The saturation field of the extended Hubbard model of poly(p-phenylene vinylene)

An infinite chain of C8H6 units is modelled by one π orbital on each of the sites A, B, C, D, E, F, G, L (carbon). Each cell's bonds, with the far end's cell offset in brackets, are of four types:
  α: G–L, with t = 2.6
  β: A–B, A–F, C–D, D–E, with t = 2.4
  γ: B–C, E–F, with t = 2.4
  δ: D–G, L–A(1), with t = 2.2
Coordination numbers are 3 for A and D, and 2 for B, C, E, F, G and L.

  H = Σ_bonds [−t T_ij + V q_i q_j] + Σ_sites (U/2) q_i²,

with T_ij = Σ_σ (c†_iσ c_jσ + h.c.) and q_i = n_i − 1. Here V = 3 and U = 10. Energies are in eV. There is n = 1 electron per site. A field adds −ω times the total Sᶻ. What is the least ω = ω_c at which the state with all spins up is a ground state?

Bounds are rounded outwards (lower ones down, upper ones up), and Lanczos's values of Δ up. Percentages come from the printed bounds.

A lower bound on ω_c. The polarized state cannot hop, and is an eigenstate of H with energy 0 per site. If one flipped spin changes H by Δ, a dilute gas of them wins for ω < −Δ. Apply 2 S⁻_A − S⁻_B + S⁻_C − 2 S⁻_D + S⁻_E − S⁻_F + S⁻_G − S⁻_L, summed over the cells R with phase exp(ikR) at k = 0. Lanczos's recursion from this state has the diagonal elements 0, 7, ≈9.9027, ≈9.9333, ≈9.3031 and squared couplings 1838/35, ≈31.199, ≈39.975, ≈21.800. Numbers marked ≈ are rounded from exact fractions, which the later steps use. Two vectors give Δ = 3.5 − √(12.25 + 1838/35) ≤ −4.5476, and further ones −5.1885, −5.3286 and −5.3470.
A larger basis has every configuration, up to translation, that H reaches in a few steps from a flip within one site. With 140 of them, the lowest Δ is about −5.354 at k = 0, −5.348 at π/6, −5.331 at π/3, −5.304 at π/2, −5.270 at 2π/3, −5.239 at 5π/6 and −5.224 at π. At k = 0 the proved bounds are:
steps | configurations | ω_c is at least
1 | 26 | 4.5739
2 | 50 | 5.2002
3 | 74 | 5.3392
4 | 94 | 5.3516
6 | 140 | 5.3540
Going on to 268 configurations adds nothing at this precision.
The flip can also fall apart. A hole at k = 0 changes H by at most −0.4589, and a distant down electron at k = 0 by at most −0.4589, so ω_c ≥ 0.9178, which is no better.

An upper bound. Spread the terms of one cell of H − ωSᶻ over equivalent places in a cluster operator h, or in several (I, II, …). The whole is then a positive sum of symmetric copies of these, so if all spins up is lowest in each, it is an exact ground state. The table has the least ω for which this was proved, with each type of term's total shared equally and with the shares optimized. In equal sharing, each of several clusters counts once for every symmetric copy that it has per cell. The equivalent sites are A ~ D, B ~ C ~ E ~ F and G ~ L. Sites are named by position, so B1 is site B of cell 1.
row | sites | bonds | equal weights | optimized | excess over 5.354 | seconds
(a) | G0 L0; B0 C0; A0 B0; D0 G0 | 1α; 1γ; 1β; 1δ | 10.441 | 9.365 | 75% | 0.2
(b) | A0 B0 C0; D0 G0 L0 | 1β 1γ; 1α 1δ | 10.908 | 7.226 | 35% | 0.2
(c) | C0 D0 G0 L0; A0 B0 C0 F0 | 1α 1β 1δ; 2β 1γ | 9.055 | 6.551 | 22% | 0.6
(d) | C0 D0 G0 L0; A0 B0 C0 D0 | 1α 1β 1δ; 2β 1γ | 9.649 | 6.482 | 21% | 0.6
(e) | B0 C0 D0 G0 L0 | 1α 1β 1γ 1δ | 9.152 | 6.391 | 19% | 0.4
(f) | B0 C0 D0 E0 G0 L0 | 1α 2β 1γ 1δ | 7.211 | 5.800 | 8.3% | 2
(g) | B0 C0 D0 E0 F0 G0 L0 | 1α 2β 2γ 1δ | 7.804 | 5.585 | 4.3% | 3

Row (a), with sites numbered from 1 as listed, has bonds α 12 in I, γ 12 in II, β 12 in III and δ 12 in IV. At ω = 9.37, take
  h on I = −2.6 T_12 + 3.259(q_1² + q_2²)/2 + 3 q_1 q_2 − 10.15(Sᶻ_1 + Sᶻ_2)/2.
  h on II = −4.8 T_12 + 6.478(q_1² + q_2²)/2 + 6 q_1 q_2 − 18.74(Sᶻ_1 + Sᶻ_2)/2.
  h on III = −9.6 T_12 + 6.887 q_1² + 13.522 q_2² + 12 q_1 q_2 − 12.85 Sᶻ_1 − 18.74 Sᶻ_2.
  h on IV = −4.4 T_12 + 3.113 q_1² + 6.741 q_2² + 6 q_1 q_2 − 5.89 Sᶻ_1 − 8.59 Sᶻ_2.
All spins up has −5.075, −9.37, −15.795 and −7.24. With Sᶻ lower by ½, 1, 3/2, … the lowest levels exceed that by about 1.57, 0.003, 6.64, 10.15 on I; 3.12, 0.006, 12.49, 18.74 on II; 7.37, 0.009, 24.12, 31.59 on III; 3.49, 0.005, 11.24, 14.48 on IV. So ω_c ≤ 9.37. The table's 9.365 has a separate certificate, not shown, with less rounded coefficients.

Row (b) has bonds β 12, γ 23 in I and α 23, δ 12 in II. At ω = 7.23, take
  h on I = −9.6 T_12 − 4.8 T_23 + 6.792 q_1² + 22.018 q_2² − 2.018 q_3² + 12 q_1 q_2 + 6 q_2 q_3 − 10.022 Sᶻ_1 − 23.085 Sᶻ_2 − 5.835 Sᶻ_3.
  h on II = −2.6 T_23 − 4.4 T_12 + 3.208 q_1² + 11.128 q_2² − 1.128 q_3² + 3 q_2 q_3 + 6 q_1 q_2 − 4.438 Sᶻ_1 − 11.172 Sᶻ_2 − 3.288 Sᶻ_3.
All spins up has −19.471 and −9.449. The levels exceed that by about 0.005, 0.008, 1.38, 6.11, 31.27, 38.94 on I; 0.002, 0.003, 0.74, 3.26, 14.92, 18.90 on II. So ω_c ≤ 7.23. The table's 7.226 has a separate certificate.

Row (e) has bonds α 45, β 23, γ 12, δ 34. At ω = 6.4, take
  h = −2.6 T_45 − 9.6 T_23 − 4.8 T_12 − 4.4 T_34 + 10 q_3² − 1.007 q_1² + 21.007 q_2² + 10.072 q_4² − 0.072 q_5² + 3 q_4 q_5 + 12 q_2 q_3 + 6 q_1 q_2 + 6 q_3 q_4 − 12.8 Sᶻ_3 − 5.43 Sᶻ_1 − 20.17 Sᶻ_2 − 10.068 Sᶻ_4 − 2.732 Sᶻ_5.
All spins up has −25.6. The levels exceed that by about 0.65, 0.02, 0.67, 1.20, 3.59, 7.04, 15.91, 20.12, 44.29, 51.20. So ω_c ≤ 6.4. The table's 6.391 has a separate certificate.

Row (f) has bonds α 56, β 23 34, γ 12, δ 35. At ω = 5.8, take
  h = −2.6 T_56 − 9.004 T_23 − 0.596 T_34 − 4.8 T_12 − 4.4 T_35 + 10 q_3² + 0.473 q_1² + 18.817 q_2² + 0.71 q_4² + 10.501 q_5² − 0.501 q_6² + 3 q_5 q_6 + 3.181 q_2 q_3 + 8.819 q_3 q_4 + 6 q_1 q_2 + 6 q_3 q_5 − 11.6 Sᶻ_3 − 5.507 Sᶻ_1 − 16.938 Sᶻ_2 − 0.755 Sᶻ_4 − 8.785 Sᶻ_5 − 2.815 Sᶻ_6.
All spins up has −23.2. The levels exceed that by about 0.37, 0.001, 0.002, 0.35, 1.19, 2.04, 5.51, 7.84, 16.76, 20.06, 40.49, 46.40. So ω_c ≤ 5.8.

Row (g) is best, and equal weights reach only 7.211. Result: 5.354 ≤ ω_c ≤ 5.585 eV. So no larger complex can lie more than 0.231 per flip below the best of the trial states. The upper bound comes from row (g), by a separate certificate that is not shown.